He⁺ in an anisotropic trap: a moment bootstrap for the energy, and which identities to add

An electron moves at distance r from a charge 2 fixed at the origin, and at distance ρ from the z axis. A harmonic trap centred on the origin has frequency 15 along z and 50 across. E is the ground-state energy. In atomic units
  H = −∇²/2 + V, with V = −2/r + 1250ρ² + 225z²/2.
A large variational calculation gives E ≈ 43.9151 (computed). The task is to prove a lower bound without a basis set.

The configurations are 0 ≤ ρ ≤ r, and V = −2/r + 225r²/2 + 2275ρ²/2. The lowest state is unique and has no nodes, so it is a function of r and ρ. With Δ = ∇²,
  |∇r|² = 1, |∇ρ|² = 1, ∇r·∇ρ = ρ/r, Δr = 2/r, Δρ = 1/ρ.

Let ψ be the lowest state, ⟨X⟩ the mean of X with weight |ψ|², and g = ∇ ln ψ. For any function f, ⟨f(H − E)⟩ = 0, which after integrating by parts reads
  ⟨f|g|²/2 + f(V − E) − Δf/4⟩ = 0.
For any vector field Y, integrating by parts gives
  ⟨Y·g + div Y/2⟩ = 0,
where div(h∇v) = ∇h·∇v + hΔv. Here Y and ∇f must stay bounded near the charges, have no jumps, and grow at most like a power, so that no boundary term is left. The bootstrap keeps a few of these identities, forgets that they come from a wave function, and allows any probability distribution of the configuration and of g that satisfies them. The bound is the lowest energy of any allowed distribution. An identity that this distribution already satisfies can't improve it alone. One that it violates may not either, if other distributions tie with it. To prove a bound, add the identities with multipliers, so that f and Y become sums, and κ multiplies the virial theorem, ⟨|g|²/2 − V′/2⟩ = 0, where V′ is the derivative of V with respect to a dilation, which multiplies each term by its degree in length. Completing the square in g gives
  ⟨f(V − E) − κV′/2 − Δf/4 + div Y/2 − |Y|²/(2(f + κ))⟩ ≤ 0, provided that f ≥ 0 and f + κ ≥ 0.
So if the function in these brackets is nowhere negative with E₀ in place of E, then (E − E₀)⟨f⟩ ≥ 0, and E ≥ E₀. “Proved” means that this was verified rigorously for all configurations by Bernstein subdivision. Proved bounds are rounded down, and the gaps and their percentages come from the bounds and E as printed. Limits are for ε → 0⁺, and a vanishing probability can still add to a mean that is large there. The distributions are rounded, so they meet even the kept identities only to within about 3% of their terms.

Each round scans a list of 17 simple identities for single additions, taking each f with its matching Y. It also looks for groups, by adding all the identities up to some degree and, if they gain, dropping the least useful in turn. It sets aside additions that gain too little, are numerically doubtful, or would bring more than 6 new identities or 17 in all. Of the rest it keeps the one with the largest estimate of ln(old gap/new gap)/(n + 1), even if another has a better bound. Here n is the number of identities added, and the gap is to the computed E. Any other additions shown are picked afterwards, and only if their bounds are worse and don't nearly tie. The tests on the distributions also come afterwards, and play no part in the choice.

Start with (1) and (2):
  (1) f = 1: ⟨|g|²⟩/2 − 2⟨1/r⟩ + 225⟨r²⟩/2 + 2275⟨ρ²⟩/2 − E = 0.
  (2) Y = ∇r: ⟨∇r·g⟩ + ⟨1/r⟩ = 0.
With f = 1 and Y = 4∇r, E ≥ 6 is proved, which leaves a gap of 38 to the computed E.

Round 1. Some of the candidate identities:
  (3) Y = ρ∇ρ: ⟨ρ∇ρ·g⟩ + 1 = 0.
  (4) Y = r∇r: ⟨r∇r·g⟩ + 3/2 = 0.
  (5) The virial theorem, from ⟨[H, G]⟩ = 0 for the generator G of dilations: ⟨|g|²⟩/2 − ⟨1/r⟩ − 225⟨r²⟩/2 − 2275⟨ρ²⟩/2 = 0.
Adding identities to those kept so far would give (computed):
  (3): E ≥ 35
  (4): E ≥ 12
  (5): no gain (meaning under about 1% of what is left to gain)
  (3) and (4): E ≥ 42
Keep (3) and (4). With f = 1 and Y = (2 + 13r)∇r + 30.3ρ∇ρ, E ≥ 41.7 is proved, which leaves a gap of 2.2.
The allowed distribution with the lowest energy is about this one (computed), which no wave function has:
  probability 0.87 at r = 0.141, ρ = 0.141 (perpendicular to the axis), with g = −3.83∇r − 4.27∇ρ
  probability 0.13 at r = 0.47, ρ = 0 (along the axis), with g = −8.11∇r
  probability 1.7ε at r = ε, ρ = 0 (at the origin, along the axis), with g = −2∇r

Round 2. Some of the candidate identities, tested on this distribution with E = 41.7:
  (6) f = r: ⟨r|g|²⟩/2 − ⟨1/r⟩/2 − 2 + 225⟨r³⟩/2 + 2275⟨rρ²⟩/2 − E⟨r⟩ = 0.
    Here the left side is 6.03 − 4.07 − 2.00 + 1.79 + 2.77 − 7.66 ≈ −3.14.
  (7) f = ρ²: ⟨ρ²|g|²⟩/2 − 1 − 2⟨ρ²/r⟩ + 225⟨r²ρ²⟩/2 + 2275⟨ρ⁴⟩/2 − E⟨ρ²⟩ = 0.
    Here the left side is 0.57 − 1.00 − 0.25 + 0.04 + 0.39 − 0.72 ≈ −0.97.
  (8) Y = ρ²∇r: ⟨ρ²∇r·g⟩ + 2⟨ρ²/r⟩ = 0.
    Here the left side is −0.140 + 0.245 ≈ 0.105.
  (9) f = r²: ⟨r²|g|²⟩/2 − 3/2 − 2⟨r⟩ + 225⟨r⁴⟩/2 + 2275⟨r²ρ²⟩/2 − E⟨r²⟩ = 0.
    Here the left side is 1.51 − 1.50 − 0.37 + 0.75 + 0.39 − 1.92 ≈ −1.14.
  (10) Y = r²∇r: ⟨r²∇r·g⟩ + 2⟨r⟩ = 0.
    Here the left side is −0.373 + 0.368 ≈ −0.005.
  (5) as above.
    Here the left side is 32.8 − 8.1 − 5.2 − 19.7 ≈ −0.2.
Adding identities to those kept so far would give (computed):
  (6): no gain
  (7) and (8): E ≥ 43.01
  (9) and (10): no gain
  (5): no gain
Keep (7) and (8). Leaving one of them out would give, for example (computed):
  (7) alone: no gain
With f = 1 + 0.4ρ² and Y = (2 + 11.1r + 20ρ²)∇r + 31.17ρ∇ρ, E ≥ 42.99 is proved, which leaves a gap of 0.93.
The allowed distribution with the lowest energy is about this one (computed), which no wave function has:
  probability 0.499 at r = 0.174, ρ = 0.174 (perpendicular to the axis), with g = −4.48∇r − 5.36∇ρ
  probability 0.47 at r = 0.23, ρ = 0 (along the axis), with g = −4.55∇r
  probability 0.031 at r = 0.3, ρ = 0.3 (perpendicular to the axis), with g = −6.88∇r − 9.03∇ρ
  probability 2.6ε at r = ε, ρ = 0 (at the origin, along the axis), with g = −2∇r

Round 3. Some of the candidate identities, tested on this distribution with E = 42.99:
  (11) Y = rρ∇ρ: ⟨rρ∇ρ·g⟩ + ⟨r⟩ + ⟨ρ²/r⟩/2 = 0.
    Here the left side is −0.193 + 0.204 + 0.048 ≈ 0.059.
  (6) as above.
    Here the left side is 6.50 − 3.81 − 2.00 + 1.03 + 3.94 − 8.78 ≈ −3.12.
  (5) as above.
    Here the left side is 32.9 − 7.6 − 4.8 − 20.4 ≈ 0.1.
Adding identities to those kept so far would give (computed):
  (11): E ≥ 43.65
  (6): no gain
  (5): no gain
Keep (11). With f = 1 + 1.1ρ² and Y = (2 + 12.45r + 19.3ρ²)∇r + (29.077ρ + 13rρ)∇ρ, E ≥ 43.63 is proved, which leaves a gap of 0.29.
The allowed distribution with the lowest energy is about this one (computed), which no wave function has:
  probability 0.512 at r = 0.169, ρ = 0.169 (perpendicular to the axis), with g = −4.51∇r − 5.12∇ρ
  probability 0.44 at r = 0.17, ρ = 0 (along the axis), with g = −4.12∇r
  probability 0.048 at r = 0.56, ρ = 0.26 (at 28° to the axis), with g = −9.57∇r − 8.8∇ρ
  probability 1.6ε at r = ε, ρ = 0 (at the origin, along the axis), with g = −2∇r

Round 4. Some of the candidate identities, tested on this distribution with E = 43.63:
  (5) as above.
    Here the left side is 33.4 − 7.3 − 4.8 − 20.3 ≈ 1.0.
  (12) f = rρ²: ⟨rρ²|g|²⟩/2 − ⟨r⟩ − 3⟨ρ²/r⟩/2 − 2⟨ρ²⟩ + 225⟨r³ρ²⟩/2 + 2275⟨rρ⁴⟩/2 − E⟨rρ²⟩ = 0.
    Here the left side is 0.339 − 0.188 − 0.138 − 0.036 + 0.072 + 0.220 − 0.187 ≈ 0.082.
  (13) Y = rρ²∇r: ⟨rρ²∇r·g⟩ + 5⟨ρ²⟩/2 = 0.
    Here the left side is −0.0486 + 0.0447 ≈ −0.0039.
  (6) as above.
    Here the left side is 7.97 − 3.65 − 2.00 + 1.47 + 4.88 − 8.21 ≈ 0.46.
Adding identities to those kept so far would give (computed):
  (5): E ≥ 43.654
  (12) and (13): E ≥ 43.728
  (6): E ≥ 43.668
Keep (12) and (13). Leaving one of them out would give, for example (computed):
  (13) alone: E ≥ 43.685
  (12) alone: E ≥ 43.667
With f = 1 + 0.13ρ² + 0.2rρ² and Y = (2 + 13.33r + 14ρ² − 40rρ²)∇r + (26.69ρ + 18rρ)∇ρ, E ≥ 43.723 is proved, which leaves a gap of 0.19.
The allowed distribution with the lowest energy is about this one (computed), which no wave function has:
  probability 0.3199999 at r = 0.088, ρ = 0.088 (perpendicular to the axis), with g = −3.25∇r − 2.49∇ρ
  probability 0.3 at r = 0.19, ρ = 0 (along the axis), with g = −4.53∇r
  probability 0.26 at r = 0.209, ρ = 0.209 (perpendicular to the axis), with g = −4.99∇r − 6.32∇ρ
  probability 0.12 at r = 0.388, ρ = 0.195 (at 30° to the axis), with g = −7.06∇r − 6.52∇ρ
  probability 0.0000001 at r = 5, ρ = 2 (at 24° to the axis), with g = 122∇r − 42.3∇ρ
  probability 0.49ε at r = ε, ρ = 0 (at the origin, along the axis), with g = −2∇r

Round 5. Some of the candidate identities, tested on this distribution with E = 43.723:
  (9) as above.
    Here the left side is 2.15 − 1.50 − 0.37 + 0.41 + 1.38 − 1.87 ≈ 0.20.
  (10) as above.
    Here the left side is −0.378 + 0.372 ≈ −0.006.
  (6) as above.
    Here the left side is 7.75 − 3.63 − 2.00 + 1.31 + 4.96 − 8.14 ≈ 0.25.
  (14) f = r³: ⟨r³|g|²⟩/2 − 3⟨r⟩ − 2⟨r²⟩ + 225⟨r⁵⟩/2 + 2275⟨r³ρ²⟩/2 − E⟨r³⟩ = 0.
    Here the left side is 0.741 − 0.558 − 0.085 + 0.174 + 0.480 − 0.510 ≈ 0.242.
  (15) Y = r³∇r: ⟨r³∇r·g⟩ + 5⟨r²⟩/2 = 0.
    Here the left side is −0.109 + 0.107 ≈ −0.002.
  (5) as above.
    Here the left side is 33.3 − 7.3 − 4.8 − 20.9 ≈ 0.3.
Adding identities to those kept so far would give (computed):
  (9) and (10): E ≥ 43.739
  (5), (6), (10), (14) and (15): E ≥ 43.808
  (5): no gain
  (6): E ≥ 43.733
Keep (5), (6), (10), (14) and (15). Leaving one of them out would give, for example (computed):
  (6), (10), (14) and (15) alone: E ≥ 43.781
With f = 1 + 1.35r + 0.84ρ² + r³ − rρ², Y = (2.775 + 16.6r + 13r² + 13ρ² + 17r³ − 7rρ²)∇r + (26.57ρ + 64.4rρ)∇ρ and κ = 0.1, E ≥ 43.804 is proved, which leaves a gap of 0.11.
One more round was tried, but did not end in a better proved bound.

With 14 identities, the gap is 0.29% of the first one.